CO¹³⁺ at a bond length of 0.3: bounding the mean inverse distance from the nucleus of charge 8 from both sides by a moment bootstrap

An electron moves around two fixed nuclei on the z axis: A, of charge 8, at z = −0.15, and B, of charge 6, at z = 0.15. Its distances are a from A and b from B. E is the ground-state energy. In atomic units, without the constant Coulomb energy between A and B,
  H = −∇²/2 + V, with V = −8/a − 6/b.
Take it as known from a trial state that E ≤ −54.2725. The trial state's other means are not bounds, however. The task is to bound the mean inverse distance from the nucleus of charge 8 in the exact state, without a basis set.

The configurations are |a − b| ≤ 0.3 ≤ a + b. Let c = (a² + b² − 0.09)/(2ab), the cosine of the angle between the directions to A and B. The lowest state is unique and has no nodes, so it is a function of a and b. With Δ = ∇²,
  |∇a|² = 1, |∇b|² = 1, ∇a·∇b = c, Δa = 2/a, Δb = 2/b.
The quantity to bound is the mean of O = 1/a. In the trial state, which comes from a large variational calculation, this mean is about 7.35 (computed).

Let ψ be the lowest state, ⟨X⟩ the mean of X with weight |ψ|², and g = ∇ ln ψ. For any function f, ⟨f(H − E)⟩ = 0, which after integrating by parts reads
  ⟨f|g|²/2 + f(V − E) − Δf/4⟩ = 0.
For any vector field Y, integrating by parts gives
  ⟨Y·g + div Y/2⟩ = 0,
where div(h∇v) = ∇h·∇v + hΔv. Here Y and ∇f must stay bounded near the charges, have no jumps, and grow at most like a power, so that no boundary term is left. The bootstrap keeps a few of these identities, forgets that they come from a wave function, and allows any probability distribution of the configuration and of g that satisfies them. The bound is the most extreme mean of any allowed distribution. An identity that this distribution already satisfies can't improve it alone. One that it violates may not either, if other distributions tie with it. To prove a bound, add the identities with multipliers, so that f and Y become sums. Completing the square in g gives
  ⟨f(V − E) − Δf/4 + div Y/2 − |Y|²/(2f)⟩ ≤ 0, provided that f ≥ 0.
As f ≥ 0, this stays true with E raised to −54.2725. Call the function in these brackets U. Then if O + U ≥ C everywhere, ⟨O⟩ ≥ C, and if O − U ≤ C everywhere, ⟨O⟩ ≤ C. “Proved” means that this was verified rigorously for all configurations by Bernstein subdivision. Proved bounds are rounded outwards. Limits are for ε → 0⁺, and a vanishing probability can still add to a mean that is large there. The distributions are rounded, so they meet even the kept identities only to within about 3% of their terms.

Each round scans a list of 27 simple identities (26 for the upper bound) for single additions, taking each f with its matching Y. It also looks for groups, by adding all the identities up to some degree and, if they gain, dropping the least useful in turn. It sets aside additions that gain too little, are numerically doubtful, or would bring more than 6 new identities or 14 in all. Of the rest it keeps the one with the largest estimate of ln(old gap/new gap)/(n + 1), even if another has a better bound. Here n is the number of identities added, and the gap is to the trial state's mean of O. Any other additions shown are picked afterwards, and only if their bounds are worse and don't nearly tie. The tests on the distributions also come afterwards, and play no part in the choice.

First the lower bound. Start with (1), (2) and (3):
  (1) f = 1: ⟨|g|²⟩/2 − 8⟨1/a⟩ − 6⟨1/b⟩ − E = 0.
  (2) Y = ∇a: ⟨∇a·g⟩ + ⟨1/a⟩ = 0.
  (3) Y = ∇b: ⟨∇b·g⟩ + ⟨1/b⟩ = 0.
With f = 0.125 and Y = 0.75∇b, ⟨O⟩ ≥ 4.5 is proved.
The allowed distribution with the smallest ⟨O⟩ is about this one (computed), which no wave function has:
  probability 0.52 at a = 0.2, b = 0.5 (on the axis, on the side of A), with g = −6∇b
  probability 0.43 at a = 0.3, b = 0.4 (on the side of A), with g = −6∇b
  probability 0.05 at a = 0.1, b = 0.2 (between A and B, on the side of A), with g = −6∇b
  probability 3.6ε at a = 0.3 + ε, b = ε (at B), with g = −6∇b

Round 1. Some of the candidate identities, tested on this distribution with E = −54.2725:
  (4) f = a: ⟨a|g|²⟩/2 − ⟨1/a⟩/2 − 8 − 6⟨a/b⟩ − E⟨a⟩ = 0.
    Here the left side is 4.3 − 2.3 − 8.0 − 9.8 + 12.9 ≈ −2.9.
  (5) Y = a∇b: ⟨a∇b·g⟩ + ⟨a/b⟩ + ⟨c⟩/2 = 0.
    Here the left side is −1.43 + 1.64 + 0.38 ≈ 0.59.
  (6) Y = a∇a: ⟨a∇a·g⟩ + 3/2 = 0.
    Here the left side is −1.11 + 1.50 ≈ 0.39.
  (7) f = a²: ⟨a²|g|²⟩/2 − 3/2 − 6⟨a²/b⟩ − 8⟨a⟩ − E⟨a²⟩ = 0.
    Here the left side is 1.08 − 1.50 − 2.79 − 1.90 + 3.26 ≈ −1.85.
  (8) Y = a²∇a: ⟨a²∇a·g⟩ + 2⟨a⟩ = 0.
    Here the left side is −0.277 + 0.476 ≈ 0.199.
  (9) Y = a²∇b: ⟨a²∇b·g⟩ + ⟨a²/b⟩ + ⟨ac⟩ = 0.
    Here the left side is −0.360 + 0.465 + 0.185 ≈ 0.290.
  (10) f = ab: ⟨ab|g|²⟩/2 − ⟨a/b⟩/2 − ⟨b/a⟩/2 − 6⟨a⟩ − 8⟨b⟩ − ⟨c⟩/2 − E⟨ab⟩ = 0.
    Here the left side is 1.88 − 0.82 − 0.99 − 1.43 − 3.54 − 0.38 + 5.68 ≈ 0.40.
  (11) Y = ab∇a: ⟨ab∇a·g⟩ + 3⟨b⟩/2 + ⟨ac⟩/2 = 0.
    Here the left side is −0.512 + 0.663 + 0.093 ≈ 0.244.
  (12) Y = ab∇b: ⟨ab∇b·g⟩ + 3⟨a⟩/2 + ⟨bc⟩/2 = 0.
    Here the left side is −0.628 + 0.357 + 0.182 ≈ −0.089.
  (13) Y = b∇b: ⟨b∇b·g⟩ + 3/2 = 0.
    Here the left side is −2.65 + 1.50 ≈ −1.15.
  (14) f = b: ⟨b|g|²⟩/2 − ⟨1/b⟩/2 − 6 − 8⟨b/a⟩ − E⟨b⟩ = 0.
    Here the left side is 8.0 − 3.0 − 6.0 − 15.8 + 24.0 ≈ 7.2.
  (15) Y = b∇a: ⟨b∇a·g⟩ + ⟨b/a⟩ + ⟨c⟩/2 = 0.
    Here the left side is −2.19 + 1.97 + 0.38 ≈ 0.16.
Adding identities to those kept so far would give (computed):
  (4), (5) and (6): ⟨O⟩ ≥ 5.07
  (7), (8) and (9): ⟨O⟩ ≥ 4.79
  (10), (11) and (12): no gain (meaning under about 1% of what is left to gain)
  (13), (14) and (15): no gain
  (4), (5) and (13): ⟨O⟩ ≥ 5.72
Keep (4), (5) and (13). Leaving one of them out would give, for example (computed):
  (4) and (5) alone: ⟨O⟩ ≥ 5.07
  (4) and (13) alone: no gain
With f = 0.165 + 0.45a and Y = 0.9∇a + (0.3 + 5a − 0.5b)∇b, ⟨O⟩ ≥ 5.66 is proved.
The allowed distribution with the smallest ⟨O⟩ is about this one (computed), which no wave function has:
  probability 0.454 at a = 0.18, b = 0.4 (on the side of A), with g = −3.66∇a − 4.07∇b
  probability 0.27 at a = 0.105, b = 0.195 (between A and B, on the side of A), with g = −4.24∇a − 3.43∇b
  probability 0.21 at a = 0.44, b = 0.14 (on the axis, on the side of B), with g = −2.48∇a − 6.69∇b
  probability 0.066 at a = 0.418, b = 0.118 (on the axis, on the side of B), with g = −2.55∇a − 6.6∇b
  probability 0.72ε at a = 0.3 + ε, b = ε (at B), with g = −3∇a − 6∇b

Round 2. Some of the candidate identities, tested on this distribution with E = −54.2725:
  (14) as above.
    Here the left side is 6.2 − 2.6 − 6.0 − 12.8 + 14.7 ≈ −0.5.
  (15) as above.
    Here the left side is −1.57 + 1.60 + 0.16 ≈ 0.19.
  (7) as above.
    Here the left side is 2.57 − 1.50 − 3.03 − 1.84 + 3.79 ≈ −0.01.
  (8) as above.
    Here the left side is −0.577 + 0.460 ≈ −0.117.
  (9) as above.
    Here the left side is −0.574 + 0.505 + 0.150 ≈ 0.081.
Adding identities to those kept so far would give (computed):
  (14) and (15): ⟨O⟩ ≥ 6.01
  (15): ⟨O⟩ ≥ 5.91
  (7), (8) and (9): ⟨O⟩ ≥ 6.28
Keep (7), (8) and (9). Leaving one of them out would give, for example (computed):
  (7) and (8) alone: ⟨O⟩ ≥ 5.80
With f = 0.433 − 0.25a + 2.5a² and Y = (2.35 + 2a²)∇a + (0.8 + 3a − 1.2b + 20a²)∇b, ⟨O⟩ ≥ 6.24 is proved.
The allowed distribution with the smallest ⟨O⟩ is about this one (computed), which no wave function has:
  probability 0.678 at a = 0.137, b = 0.281 (on the side of A), with g = −5.36∇a − 2.8∇b
  probability 0.3 at a = 0.37, b = 0.32 (on the side of B), with g = −3.84∇a − 6.25∇b
  probability 0.022 at a = 0.42, b = 0.12 (on the axis, on the side of B), with g = −3.51∇a − 7.08∇b
  probability 1.6ε at a = 0.3 + ε, b = ε (at B), with g = −4.34∇a − 6∇b
  probability 0.5ε at a = ε, b = 0.3 + ε (at A), with g = −5.43∇a − ∇b

Round 3. Some of the candidate identities, tested on this distribution with E = −54.2725:
  (10) as above.
    Here the left side is 2.07 − 0.62 − 0.90 − 1.28 − 2.31 − 0.14 + 3.40 ≈ 0.22.
  (11) as above.
    Here the left side is −0.435 + 0.434 + 0.044 ≈ 0.043.
  (12) as above.
    Here the left side is −0.407 + 0.320 + 0.041 ≈ −0.046.
Adding identities to those kept so far would give (computed):
  (10), (11) and (12): ⟨O⟩ ≥ 6.94
  (12): ⟨O⟩ ≥ 6.35
Keep (10), (11) and (12). Leaving one of them out would give, for example (computed):
  (10) and (11) alone: ⟨O⟩ ≥ 6.54
  (10) and (12) alone: ⟨O⟩ ≥ 6.54
With f = 0.6316 + 1.15a + 1.4a² − 0.9ab and Y = (4.53 − 5a² + 20ab)∇a + (0.939 + 14.2a − 0.24b + 16a² − 28ab)∇b, ⟨O⟩ ≥ 6.91 is proved.
The allowed distribution with the smallest ⟨O⟩ is about this one (computed), which no wave function has:
  probability 0.368 at a = 0.147, b = 0.309 (on the side of A), with g = −6.75∇a − 2.56∇b
  probability 0.23 at a = 0.341, b = 0.126 (on the side of B), with g = −4.19∇a − 5.58∇b
  probability 0.16 at a = 0.11, b = 0.19 (between A and B, on the side of A), with g = −6.46∇a − 2.73∇b
  probability 0.12 at a = 0.372, b = 0.526 (on the side of A), with g = −7.2∇a − 2.63∇b
  probability 0.1 at a = 0.052, b = 0.352 (on the axis, on the side of A), with g = −7.19∇a − 1.7∇b
  probability 0.022 at a = 0.25, b = 0.05 (between A and B, on the side of B), with g = −4.49∇a − 5.15∇b

Round 4. Some of the candidate identities, tested on this distribution with E = −54.2725:
  (6) as above.
    Here the left side is −1.48 + 1.50 ≈ 0.02.
  (15) as above.
    Here the left side is −2.07 + 1.99 + 0.12 ≈ 0.04.
Adding identities to those kept so far would give (computed):
  (6): ⟨O⟩ ≥ 7.01
  (15): ⟨O⟩ ≥ 6.95
Keep (6). With f = 0.3836 + 1.535a + 0.62a² − 0.6ab and Y = (2.75 + 6a − 12a² + 14ab)∇a + (0.655 + 10.4a − 0.13b + 18a² − 20ab)∇b, ⟨O⟩ ≥ 7 is proved.

Now the upper bound. Start with (1), (2) and (3).
With f = 0.1 and Y = 1.8∇a + 0.6∇b, ⟨O⟩ ≤ 23.4 is proved.

Round 1. Some of the candidate identities:
  (16) f = b²: ⟨b²|g|²⟩/2 − 3/2 − 8⟨b²/a⟩ − 6⟨b⟩ − E⟨b²⟩ = 0.
  (17) Y = b²∇a: ⟨b²∇a·g⟩ + ⟨b²/a⟩ + ⟨bc⟩ = 0.
  (18) Y = b²∇b: ⟨b²∇b·g⟩ + 2⟨b⟩ = 0.
Adding identities to those kept so far would give (computed):
  (6), (14) and (15): ⟨O⟩ ≤ 9.6
  (4), (5) and (6): ⟨O⟩ ≤ 12.3
  (16), (17) and (18): ⟨O⟩ ≤ 13.4
  (13), (14) and (15): ⟨O⟩ ≤ 11.3
Keep (6), (14) and (15). Leaving one of them out would give, for example (computed):
  (14) and (15) alone: ⟨O⟩ ≤ 13.5
  (6) and (14) alone: ⟨O⟩ ≤ 22.2
With f = 0.02 + 1.09b and Y = (0.2 − 0.7a + 12b)∇a + 0.87∇b, ⟨O⟩ ≤ 9.8 is proved.
The allowed distribution with the largest ⟨O⟩ is about this one (computed), which no wave function has:
  probability 0.577 at a = 0.078, b = 0.342 (on the side of A), with g = −10.8∇a − 2.2∇b
  probability 0.24 at a = 0.317, b = 0.058 (on the side of B), with g = −8.1∇a − 10.5∇b
  probability 0.12 at a = 0.27, b = 0.03 (between A and B, on the side of B), with g = −7.04∇a − 16.5∇b
  probability 0.063 at a = 0.066, b = 0.335 (on the side of A), with g = −10.8∇a − 2.3∇b
  probability 0.028ε at a = 1/ε, b = 1/ε + 0.3 (far away, on the axis, on the side of A), with g = −10.4∇a

Round 2. Some of the candidate identities, tested on this distribution with E = −54.2725:
  (13) as above.
    Here the left side is −2.45 + 1.50 ≈ −0.95.
  (4) as above.
    Here the left side is 15.8 − 4.8 − 8.0 − 15.2 + 10.1 ≈ −2.1.
  (16) as above.
    Here the left side tends to +∞.
  (17) as above.
    Here the left side tends to −∞.
  (18) as above.
    Here the left side tends to −∞.
  (5) as above.
    Here the left side is −2.07 + 2.54 + 0.18 ≈ 0.65.
Adding identities to those kept so far would give (computed):
  (4) and (13): ⟨O⟩ ≤ 8.48
  (16), (17) and (18): ⟨O⟩ ≤ 9.20
  (5): ⟨O⟩ ≤ 9.22
  (4) and (5): ⟨O⟩ ≤ 8.57
Keep (4) and (13). Leaving one of them out would give, for example (computed):
  (13) alone: ⟨O⟩ ≤ 9.26
  (4) alone: ⟨O⟩ ≤ 8.85
With f = 0.308 − 0.8a + 0.81b and Y = (2.36 − 7.9a + 9b)∇a + (1.2 − b)∇b, ⟨O⟩ ≤ 8.5 is proved.
The allowed distribution with the largest ⟨O⟩ is about this one (computed), which no wave function has:
  probability 0.65 at a = 0.09, b = 0.316 (on the side of A), with g = −9.13∇a − 1.8∇b
  probability 0.35 at a = 0.281, b = 0.111 (on the side of B), with g = −6.58∇a − 6.29∇b
  probability 0.022ε at a = 1/ε, b = 1/ε + 0.3 (far away, on the axis, on the side of A), with g = −110∇a + 100∇b

Round 3. Some of the candidate identities, tested on this distribution with E = −54.2725:
  (10) as above.
    Here the left side tends to +∞.
  (11) as above.
    Here the left side tends to −∞.
  (12) as above.
    Here the left side tends to −∞.
  (16) as above.
    Here the left side tends to +∞.
  (17) as above.
    Here the left side tends to −∞.
  (18) as above.
    Here the left side tends to −∞.
  (5) as above.
    Here the left side is −1.13 + 1.07 + 0.11 ≈ 0.05.
  (7) as above.
    Here the left side tends to +∞.
  (9) as above.
    Here the left side tends to −∞.
  (8) as above.
    Here the left side tends to −∞.
Adding identities to those kept so far would give (computed):
  (10), (11) and (12): ⟨O⟩ ≤ 8.16
  (16), (17) and (18): ⟨O⟩ ≤ 8.05
  (5): no gain
  (7), (8) and (9): ⟨O⟩ ≤ 7.85
Keep (7), (8) and (9). Leaving one of them out would give, for example (computed):
  (7) and (9) alone: ⟨O⟩ ≤ 8.10
With f = 0.7331 − 2.7a + 0.4b + 2.7a² and Y = (4.7 − 20.94a + 6b + 23a²)∇a + (1.547 − 2b − 2a²)∇b, ⟨O⟩ ≤ 7.87 is proved.
The allowed distribution with the largest ⟨O⟩ is about this one (computed), which no wave function has:
  probability 0.567 at a = 0.14, b = 0.298 (on the side of A), with g = −7.6∇a − 1.7∇b
  probability 0.22 at a = 0.311, b = 0.382 (on the side of A), with g = −8.8∇a − 1.9∇b
  probability 0.11 at a = 0.235, b = 0.065 (between A and B, on the side of B), with g = −5.26∇a − 4.77∇b
  probability 0.082 at a = 0.032, b = 0.332 (on the axis, on the side of A), with g = −7.73∇a − 1.1∇b
  probability 0.021 at a = 0.46, b = 0.16 (on the axis, on the side of B), with g = −7.07∇a − 6.36∇b

Round 4. Some of the candidate identities, tested on this distribution with E = −54.2725:
  (10) as above.
    Here the left side is 2.30 − 0.46 − 1.18 − 1.12 − 2.33 − 0.13 + 2.92 ≈ 0.00.
  (11) as above.
    Here the left side is −0.480 + 0.436 + 0.024 ≈ −0.020.
  (12) as above.
    Here the left side is −0.305 + 0.279 + 0.057 ≈ 0.031.
  (5) as above.
    Here the left side is −0.925 + 0.911 + 0.130 ≈ 0.116.
  (18) as above.
    Here the left side is −0.499 + 0.581 ≈ 0.082.
Adding identities to those kept so far would give (computed):
  (10), (11) and (12): ⟨O⟩ ≤ 7.64
  (5): ⟨O⟩ ≤ 7.75
  (18): ⟨O⟩ ≤ 7.79
Keep (10), (11) and (12). Leaving one of them out would give, for example (computed):
  (10) and (11) alone: ⟨O⟩ ≤ 7.66
  (10) and (12) alone: ⟨O⟩ ≤ 7.79
With f = 0.6087 − 2.35a + 0.946b + 2.45a² − 1.4ab and Y = (3.986 − 17.63a + 9.3b + 20a² − 14ab)∇a + (1.436 − 0.9b − 3a² + ab)∇b, ⟨O⟩ ≤ 7.66 is proved.

Together, 7 ≤ ⟨O⟩ ≤ 7.66.